A one-dimensional complex A₂B with contact forces

The real line holds two bosons A of mass 5 and charge −1 and one particle B of mass 9 and charge 1. H = Σpᵢ²/2mᵢ + Σgᵢⱼδ(xᵢ − xⱼ) over three pairs (ħ = 1), with the charges' products g(AA) = 1 and g(AB) = −1. Is A₂B stable, and where is the bottom E of its spectrum?

Decimal bounds, including those on the margin of stability, are rounded outwards (lower ones down, upper ones up). Percentages come from the printed bounds.

A pair of reduced mass μ has the cusp exp(−κ|x|), with κ = −μg: κ(AA) = −1 × 5/2 = −5/2 and κ(AB) = 1 × 45/14 = 45/14. So AB is bound at −½ × 45/14 × 1 = −45/28.

Hall–Post: the internal kinetic energy is the sum of the pairs' relative ones with weights (mᵢ + mⱼ)/19, and each weight divides that pair's energy. Dropping the AA repulsion leaves E ≥ −2 × (45/28)/(14/19) = −855/196 ≥ −4.3623.

Barta: E is at least the least Hψ/ψ of any positive ψ. The product ψ of the three cusps cancels every δ, and decays in each gap at the rate a = Σκ of the pairs spanning it. With vᵢ = −∂ᵢ ln ψ/mᵢ, the two orderings up to reflection have
ordering | a | v | Hψ/ψ = −Σ½mv² | probability
AAB | 5/7, 45/7 | −1/7, −8/7, 5/7 | −5/98 − 160/49 − 225/98 = −275/49 | 2/11
ABA | 5/7, 5/7 | −1/7, 0, 1/7 | −5/98 − 5/98 = −5/49 | 9/11
The least value, in AAB, proves E ≥ −275/49 ≥ −5.6123. The probabilities go as 1/Πa, halved for ABA with no separate mirror image, and averaging gives E ≤ −85/77 ≤ −1.1038.

The v need not be a gradient. Squaring ∂ᵢ + mᵢvᵢ proves E ≥ −max Σ½mv² whenever the separation speeds of two neighbours, before and after their exchange, add up to at least −2g: −2 for AA and 2 for AB. The optimum rounds to this, with v reversed and negated in mirror images.
ordering | v | Σ½mv²
AAB | 0, −0.82, 0.46 | 2.6332
ABA | −0.72, 0, 0.72 | 2.592
In AAB, for instance, AA has 2 × (−0.82) = −1.64 and AB has 1.28 + 0.72 = 2 with ABA. Hence E ≥ −2.6332.

For an upper bound, let the rate in a gap depend freely on the two groups that it separates: a = 2.1 for A–AB and 5.6 for B–A₂.
ordering | probability | v | Σ½mv² | contacts Σga
AAB | 0.4286 | −0.42, −0.7, 28/45 | 3.408 | 2.1 − 5.6 = −3.5
ABA | 0.5714 | −0.42, 0, 0.42 | 0.8820 | −2.1 − 2.1 = −4.2
The unrounded entries give E ≤ −1.9353, and sums of 3, 8 and 24 such functions, with identical particles told apart and then symmetrized, give −2.0732, −2.1029 and −2.1079 (0.78 s).

Against E ≤ −2.1079, relative gaps are 107% for Hall–Post, 166% for Barta and 24% for the unrounded v, whose bound is −2.6183 (6 ms). Dropping the AA repulsion lowers that to −3.324. Uncertified, the optimum's multipliers (and the trial state) give probability 0.362 (0.508) to ABA and 0.638 (0.492) to AAB, while ⟨δ⟩ is under 0.01 (0.66) for AA and 2.62 (2.44) for AB.

Thresholds are −45/28 for A + AB and 0 for B + A₂. So A₂B is stable, by at least 0.5007 and at most 1.0112, against A + AB.